The saturation field of a spin-½ Heisenberg strip with two sites, one hexagon and two heptagons per cell

Each cell n ∈ ℤ has spins aₙ and bₙ of length ½ (ħ = 1), and

H = H₀ − h Sᶻ_total, with H₀ = Σₙ [−aₙ·bₙ₊₁ − bₙ·aₙ₊₂ + 1.5 aₙ·aₙ₊₂].

Bracket h_sat, the least h at which the polarized state is a ground state.

Bounds are rounded outwards (lower ones down, upper ones up), but values after ≈ are rounded to the nearest. Excesses come from the printed numbers.

The polarized state has ⟨H₀⟩ = −2 × 1/4 + 1.5 × 1/4 = −0.125 per cell. A magnon (one spin lowered by a step) of momentum k costs an eigenvalue of h + T, where the Hermitian matrix T has

T_aa = −0.5 + 1.5 cos 2k, T_bb = 1, T_ab = −0.5 (e^(ik) + e^(−2ik)).

With u = cos k, det(h + T) = h² + 3u²h − h − 2u³ + 3u² + 1.5u − 2.5. This is h(h + 2) at k = 0 and (h + 1)² at k = π. Over all k, the largest root in h occurs at k ≈ 0.524π. Below it a magnon lowers the energy, so h_sat ≥ h₁ ≈ 2.175739.

For each spin let ν = ½ − Sᶻ and β = S⁺. Then, summing the quadratic form over sites, H = const + β†(h + T)β + V, with

V = Σₙ [−ν(aₙ)ν(bₙ₊₁) − ν(bₙ)ν(aₙ₊₂) + 1.5 ν(aₙ)ν(aₙ₊₂)].

Magnons attract through ν(aₙ)ν(bₙ₊₁) and ν(bₙ)ν(aₙ₊₂), so h₁ might not suffice.

From above, H is the sum of the translates of

K = −a₁·b₂ − b₁·a₃ + (3/2) a₁·a₃ − h[(1/3) (aᶻ₁ + aᶻ₂ + aᶻ₃) + (1/2) (bᶻ₁ + bᶻ₂)],

whose polarized state lies below all its states with 1, 2, 3 and 4 magnons beyond h ≈ 3.3452, 1.696, 1.090 and 0.697 respectively (no larger number needs more than the highest of these), so h_sat ≤ 3.346. Longer runs of sites in the order a₁, b₁, a₂, …, and added terms that cancel between translates, give these upper bounds:

best cluster tried of each length | equal shares | best terms added | excess over 2.17573 | time
a₁…a₃ | 3.346 | 2.1844 | 0.40% | 0.06 s
a₁…b₃ | 3.668 | 2.1832 | 0.34% | 0.07 s
b₁…b₄ | 3.903 | 2.1823 | 0.30% | 0.1 s
a₁…b₄ | 2.399 | 2.1816 | 0.27% | 0.3 s
a₁…a₅ | 2.659 | 2.17574 | 0.00046% | 3 s

So 2.17573 ≤ h_sat ≤ 2.17574, which is within 0.00001 of h₁. The upper bound comes from the row a₁…a₅, by a separate certificate that is not printed.

With coupling g on aₙ·aₙ₊₂:

g | h₁ | reached at | best upper bound on a₁…b₄
0.375 | 0.3527 | k ≈ 0.617π | 0.3527
0.75 | 0.8618 | k ≈ 0.570π | 0.8618
2.25 | 3.6142 | k ≈ 0.511π | 3.6201
3 | 5.0847 | k ≈ 0.507π | 5.0890
4.5 | 8.0560 | k ≈ 0.503π | 8.0584